Free energy of the three-state Potts antiferromagnet on the NbO net

The infinite NbO net has sites A, B and C in each cell (x,y,z). The bonds are A–B, A–B(−1,−1,0), A–C, A–C(−1,0,−1), B–C(0,1,0), B–C(0,0,−1) and their translates, where a bare letter means cell 0. Each site has one of the colours a, b, c, and δᵢⱼ is 1 for equal colours and 0 otherwise. The Boltzmann weight has a factor (3/5)^δᵢⱼ for each bond. Z sums these weights on a box of N sites with free boundaries. Bound p = lim (ln Z)/N, which is −βf per site.

Bounds are rounded outwards (lower ones down, upper ones up). Gaps and percentages come from the printed numbers.

The best product state found is uniform. By Gibbs–Bogoliubov, p is at least any state's entropy plus its mean log weight, here ln 3 + (2/3) ln(3/5), so p ≥ 0.7580.

Order the sites by z, then y, then x, then letter, and write the weight as a product of one factor W per site, which depends on that site and on a few earlier ones, its shield. Summing over the last site turns its W into a number R(shield), and so on backwards, so each site multiplies Z by between min R and max R. Moving a positive factor from some sites in one W to their translates in another leaves p unchanged, and can make R more even. Each site is numbered 0, and its shield 1, 2, … is the first k of its list.
A: B(−1,−1,0), C(−1,0,−1), B(0,−1,0), C(0,0,−1), C(0,1,−1), C(−1,0,0), C(0,−1,0), B(−1,0,0), C(1,1,−1)
B: A, C(0,0,−1), C(0,1,−1), C(1,1,−1), B(−1,0,0), C(−1,1,−1), C(1,2,−1), C(1,0,−1), C(−1,0,0)
C: A, B(0,−1,0), C(−1,0,0), C(0,−1,0), C(−1,−1,0), B, B(1,−1,0), C(1,−1,0), B(−1,0,0)
Shield states are listed up to permuting the colours.

With nothing moved, only the sites that interact with site 0 matter.
A: W = (3/5)^(δ₀₁ + δ₀₂), so R(aa) = 9/25 + 2 = 59/25, R(ab) = 2×3/5 + 1 = 11/5.
B: W = (3/5)^(δ₀₁ + δ₀₂), so R(aa) = 9/25 + 2 = 59/25, R(ab) = 2×3/5 + 1 = 11/5.
C: W = (3/5)^(δ₀₁ + δ₀₂), so R(aa) = 9/25 + 2 = 59/25, R(ab) = 2×3/5 + 1 = 11/5.
Hence 11/5 × 11/5 × 11/5 ≤ e^(3p) ≤ 59/25 × 59/25 × 59/25, and 0.788 ≤ p ≤ 0.859.

At k = 3, move factors from 1,2 of A to 0,3 of B and 1,2 of C to 0,3 of A.
A: W = (3/5)^(δ₀₁ + δ₀₂) · (14/15)^δ₁₂ · (14/13)^δ₀₃, so R(aaa) = 0.36185 + 2×0.93333 ≈ 2.229, R(aab) = 0.336 + 1.005 + 0.933 = 2.274, R(aba) = R(abb) = 0.646 + 0.600 + 1 = 2.246, R(abc) = 2×0.600 + 1.077 = 2.277.
B: W = (3/5)^(δ₀₁ + δ₀₂) · (15/14)^δ₀₃, so R(aaa) = 27/70 + 2 = 167/70, R(aab) = 9/25 + 15/14 + 1 = 851/350, R(aba) = R(abb) = 9/14 + 3/5 + 1 = 157/70, R(abc) = 2×3/5 + 15/14 = 159/70.
C: W = (3/5)^(δ₀₁ + δ₀₂) · (13/14)^δ₁₂, so R(aaa) = R(aab) = 117/350 + 2×13/14 = 767/350, R(aba) = R(abb) = R(abc) = 2×3/5 + 1 = 11/5.
Hence, rounding outwards, 2.228 × 157/70 × 767/350 ≤ e^(3p) ≤ 2.277 × 851/350 × 11/5, and 0.797 ≤ p ≤ 0.834.

At k = 4, move factors from 1,2 of A to 0,3 of B; 1,4 of A to 0,4 of B; 2,4 of A to 3,0 of C; 1,2 of B to 0,4 of A and 1,2 of C to 0,3 of A.
A: W = (3/5)^(δ₀₁ + δ₀₂) · (15/16)^(−δ₀₄ + δ₁₂) · (105/104)^(δ₁₄ + δ₂₄) · (15/14)^δ₀₃, so R(aaaa) = 2.304, R(aaab) = 0.3616 + 1 + 0.9375 ≈ 2.299, R(aaba) = 0.36696 + 1.02387 + 0.95562 ≈ 2.346, R(aabb) = 2.346, R(aabc) = 2.342, R(abaa) = R(abbb) = 2.308, R(abab) = R(abba) = 2.305, R(abac) = R(abbc) = 2.310, R(abca) = R(abcb) = 2.334, R(abcc) = 2.343.
B: W = (3/5)^(δ₀₁ + δ₀₂) · (16/15)^(δ₀₃ − δ₁₂) · (104/105)^δ₀₄, so R(aaaa) = 2.232, R(aaab) = 0.3600 + 0.9286 + 0.9375 ≈ 2.226, R(aaba) = 0.334 + 1 + 0.938 = 2.272, R(aabb) = 2.265, R(aabc) = 2.266, R(abaa) = R(abbb) = 2.234, R(abab) = R(abba) = 2.234, R(abac) = R(abbc) = 2.230, R(abca) = R(abcb) = 2.261, R(abcc) = 2.257.
C: W = (3/5)^(δ₀₁ + δ₀₂) · (104/105)^δ₀₃ · (14/15)^δ₁₂, so R(aaaa) = R(aaab) = 0.333 + 2×0.933 = 2.199, R(aaba) = R(aabb) = R(aabc) = 0.3360 + 0.9244 + 0.9333 ≈ 2.194, R(abca) = R(abcb) = R(abcc) = 2×0.600 + 0.990 = 2.190, and otherwise R = 2.194.
Hence, rounding outwards, 2.299 × 2.226 × 2.190 ≤ e^(3p) ≤ 2.347 × 2.272 × 2.200, and 0.805 ≤ p ≤ 0.821.

Next, arbitrary moved factors are optimized for each side separately, the lower one by a local search. The upper bound is then the Markov entropy decomposition, which replaces the entropy per site by that of a site given its shield. Gaps are relative to Δ = p − 0.7581, the gain over uniformly random states, which is 0.0544 at the midpoint of the best bounds.
k | shield states | p ≥ | p ≤ | gap/Δ | time
2 | 6 | 0.788 | 0.859 | 131% | 0.04 s
3 | 15 | 0.800 | 0.833 | 61% | 0.07 s
4 | 42 | 0.807 | 0.818 | 20% | 0.07 s
5 | 123 | 0.8088 | 0.8157 | 13% | 0.08 s
6 | 366 | 0.8109 | 0.8148 | 7.2% | 0.2 s
7 | 1,095 | 0.8112 | 0.8139 | 5.0% | 0.3 s
8 | 3,282 | 0.8115 | 0.8136 | 3.9% | 1 s
9 | 9,843 | 0.8117 | 0.8133 | 2.9% | 7 s

Adding C(0,0,−1) for A, C(1,1,−1) for B and C(0,−1,0) for C at k = 4 divides the gap by 3.0, while adding B(−1,0,0) for A, C(1,0,−1) for B and C(1,−1,0) for C at k = 8 removes 22% of it. The Bethe approximation, 0.8124, is not excluded by the bounds. At k = 6, the upper bound is 0.859 with nothing moved, no better with one-site factors, 0.8157 with pairs and 0.8148 with triples, as with all factors.

The local distribution that attains the k = 9 upper bound has, uncertified, ⟨δᵢⱼ⟩ = 0.228, against 0.333 in the product state. With the weight (3/5)^(δᵢⱼ) changed to w^(δᵢⱼ), w = 6/11 gives p ≤ 0.7717 and w = 33/50 gives p ≤ 0.8584. As p is convex in ln w, with slope 2⟨δᵢⱼ⟩, chords to p ≥ 0.8117 prove 0.209 ≤ ⟨δᵢⱼ⟩ ≤ 0.245, averaged over bonds. For the entropy s = p − 2⟨δᵢⱼ⟩ ln(3/5) that means 1.025 ≤ s ≤ 1.064, out of ln 3 = 1.099.